Consistent marginals for the self-dual ANNNI chain

Each site n ∈ ℤ has a spin ½, with Pauli matrices Xₙ, Yₙ, Zₙ, and

H = Σₙ [−XₙXₙ₊₁ − Zₙ + ZₙZₙ₊₁ + XₙXₙ₊₂].

Bound the ground-state energy per site, e, by requiring a cluster's density matrix to look translation invariant.

Gaps and percentages come from the printed, rounded numbers, unless stated otherwise.

On sites 1…5, sharing each term equally among its copies gives

K = −(1/4) (X₁X₂ + X₂X₃ + X₃X₄ + X₄X₅) − (1/5) (Z₁ + Z₂ + Z₃ + Z₄ + Z₅) + (1/4) (Z₁Z₂ + Z₂Z₃ + Z₃Z₄ + Z₄Z₅) + (1/3) (X₁X₃ + X₂X₄ + X₃X₅),

whose translates add up to H. The sectors of K begin at −1.593 for even parity of the number of steps down from all spins up and −1.311 for odd. So e ≥ −1.593 (bounds are verified and rounded outwards). Averaged over translations, the true state has the same reduced density matrix (marginal) on sites 1…4 and on 2…5, and minimizing ⟨K⟩ under that condition raises the bound to −1.399. To see what matters, each row below requires one more operator to have the same mean on all its copies in the cluster. Each was picked for its gain and simplicity, from up to 13 tried at that step.

operator | copies' means in the previous optimal density matrix | e ≥ | part of the full gain so far | lost if only this row is dropped (from unrounded values)
Zₙ | 0.74, −0.53, 0.77, −0.53, 0.74 | −1.465 | 66% | 32%
XₙXₙ₊₁ | 0.31, 0.12, 0.12, 0.31 | −1.454 | 72% | 19%
ZₙZₙ₊₂ | 0.43, 0.76, 0.43 | −1.420 | 89% | 11%
YₙYₙ₊₁Zₙ₊₃ | −0.31, −0.16 | −1.416 | 91% | 3%
ZₙXₙ₊₂Xₙ₊₃ | −0.25, −0.41 | −1.411 | 94% | 3%
ZₙZₙ₊₁ | −0.498, −0.453, −0.464, −0.491 | −1.408 | 95% | 1%

The multipliers of these conditions add terms that cancel between translates. Rounded, they give the certificate

K′ = −0.11 X₁X₂ − 0.34 X₂X₃ − 0.41 X₃X₄ − 0.14 X₄X₅ − 0.09 Z₁ − 0.24 Z₂ − 0.33 Z₃ − 0.23 Z₄ − 0.11 Z₅ + 0.19 Z₁Z₂ + 0.33 Z₂Z₃ + 0.27 Z₃Z₄ + 0.21 Z₄Z₅ + 0.33 X₁X₃ + 0.34 X₂X₄ + 0.33 X₃X₅ − 0.05 Z₁Z₃ + 0.12 Z₂Z₄ − 0.07 Z₃Z₅ − 0.05 Y₁Y₂Z₄ + 0.05 Y₂Y₃Z₅ + 0.07 Z₁X₃X₄ − 0.07 Z₂X₄X₅.

The sectors of K′ begin at −1.4132 for even parity and −1.405 for odd. So e ≥ −1.414. The last row's −1.408 uses the multipliers before rounding, and the full −1.399 uses all the conditions, in separate certificates.

Matrix-product states of bond dimension χ give e ≤ −1.278 (χ = 2), −1.299 (χ = 4), −1.325 (χ = 8), −1.330 (χ = 16) and −1.331 (χ = 32). The best product state found has −1.145, so the correlation energy is about 0.186. The table's three lower bounds impose no condition, equal means for the terms of H, and equal marginals. The gap from the third to −1.331 is given relative to the correlation energy.

cluster | states | no condition | terms of H | marginals | gap | time
1, 2, 3 | 8 | −1.721 | −1.543 | −1.543 | 114% | 0.3 s
1…4 | 16 | −1.712 | −1.533 | −1.530 | 107% | 0.03 s
1…5 | 32 | −1.593 | −1.447 | −1.399 | 37% | 0.04 s
1…6 | 64 | −1.529 | −1.400 | −1.383 | 28% | 0.07 s
1…7 | 128 | −1.520 | −1.379 | −1.371 | 22% | 0.6 s

Hence −1.371 ≤ e ≤ −1.331. The lower bound comes from the marginals on sites 1…7, by a separate certificate that is not printed. On sites 1…7, operators outside H close 17% of the gap left at −1.379.

uncertified mean | optimum on 5 spins | on 7 | trial state
XₙXₙ₊₁ | 0.187 | 0.185 | 0.193
Zₙ | 0.190 | 0.191 | 0.186
ZₙZₙ₊₁ | −0.495 | −0.494 | −0.486
XₙXₙ₊₂ | −0.526 | −0.502 | −0.467
ZₙZₙ₊₂ | 0.491 | 0.483 | 0.439
YₙYₙ₊₁Zₙ₊₃ | −0.137 | −0.100 | −0.081
ZₙXₙ₊₂Xₙ₊₃ | −0.240 | −0.196 | −0.162

The optimum has entropy 1.63 bits on sites 1…5 but 1.90 on 1…4, a drop that no translation-invariant state can have. On 1…7 the drop is 0.33 bits.

With coefficient g on O = XₙXₙ₊₂, equal marginals within sites 1…6 and freshly optimized trial states with χ ≤ 16 give:

g | e ≥ | e ≤ | product state | gap | ⟨O⟩ at the optimum | in the trial state
0.25 | −1.277 | −1.247 | −1.000 | 12% | 0.222 | 0.198
0.5 | −1.251 | −1.226 | −1.000 | 11% | −0.008 | −0.013
1 | −1.383 | −1.330 | −1.145 | 29% | −0.514 | −0.457
1.5 | −1.726 | −1.693 | −1.600 | 35% | −0.875 | −0.882
2 | −2.177 | −2.150 | −2.083 | 40% | −0.922 | −0.934